Solvable potentials from below for a cubic potential on the half-line

A particle on the half-line x > 0, with ψ(0) = 0, has H = −d²/dx² + V with V = x³/4 (ħ²/2m = 1). E₀ < E₁ < … are its levels. Bound the first levels from below, each by its own solvable potential, and enclose the spacing E₁ − E₀.

Bounds are rounded outwards (lower ones down, upper ones up). Percentages and bounds on E₁ − E₀ come from the rounded numbers as printed.

Writing ψ = xf(x) makes f a radial function in 3 dimensions, with ∇²f = f″ + 2f′/x and weight x².

By the min–max principle, V ≥ V₀ + C everywhere puts each level at least C above the matching level of V₀. The best V₀ can differ for each n.

Level n = 0. The harmonic potential V₀ = 9x²/16 has levels eₙ = (3/4)(4n + 3). Since
  V − V₀ + 27/64 = x³/4 − 9x²/16 + 27/64 = (x − 3/2)²(x/4 + 3/16) ≥ 0
min–max gives E₀ ≥ 9/4 − 27/64 = 117/64.

Level n = 1. The harmonic potential V₀ = 25x²/36 has levels eₙ = (5/6)(4n + 3). Since
  V − V₀ + 5/6 = x³/4 − 25x²/36 + 5/6 = (x − 2)²(x/4 + 1/12) + (2/9)(x − 3/2)² ≥ 0
min–max gives E₁ ≥ 35/6 − 5/6 = 5.

Level n = 2. The harmonic potential V₀ = x² has levels eₙ = 4n + 3. Since
  V − V₀ + 19/8 = x³/4 − x² + 19/8 = (x − 8/3)²(x/4 + 1/3) + 1/216 ≥ 0
min–max gives E₂ ≥ 11 − 19/8 = 69/8.

Upper bounds. The eigenvalues of H on any two-dimensional subspace, its Ritz values, lie above E₀ and E₁ in turn. Take φ = x e^(−2x) and the orthogonal χ = (x − 5/4)φ. Matrix elements are taken as (g, Hh) = ∫(g′h′ + Vgh). Averaging over the normalized φ², ⟨xⁿ⁺¹⟩/⟨xⁿ⟩ = (n + 5)/4, so ⟨1/x²⟩ = 4/3, ⟨1/x⟩ = 1, ⟨x⟩ = 5/4, ⟨x²⟩ = 15/8, ⟨x³⟩ = 105/32, ⟨x⁴⟩ = 105/16 and ⟨x⁵⟩ = 945/64. Then
  (φ, Hφ) = ⟨x³/4 + 4 − 4/x + 1/x²⟩ = 105/128 + 4 − 4 + 4/3 = 827/384
  (φ, Hχ) = ⟨x⁴/4 − 5x³/16 + 4x − 11 + 7/x − 5/(4x²)⟩ = 105/64 − 525/512 + 5 − 11 + 7 − 5/3 = −79/1536
  (χ, Hχ) = ⟨x⁵/4 − 5x⁴/8 + 25x³/64 + 4x² − 18x + 101/4 − 45/(4x) + 25/(16x²)⟩ = 945/256 − 525/128 + 2625/2048 + 15/2 − 45/2 + 101/4 − 45/4 + 25/12 = 12011/6144
  ‖χ‖² = ⟨x² − 5x/2 + 25/16⟩ = 15/8 − 25/8 + 25/16 = 5/16
The Ritz values solve (E − 827/384)(E − 12011/1920) = 6241/737280, so E₀ ≤ 2691/640 − √((1969/960)² + 6241/737280) < 2.16 and E₁ ≤ 2691/640 + √((1969/960)² + 6241/737280) < 6.26.

So 1.82 ≤ E₀ ≤ 2.16 and 5.00 ≤ E₁ ≤ 6.26, which gives 2.84 ≤ E₁ − E₀ ≤ 4.44. Numerically (not certified) the levels are 1.982, 5.469 and 9.402, so the lower bounds 1.82, 5.00 and 8.62 miss by 4.6%, 13% and 22% of the first spacing.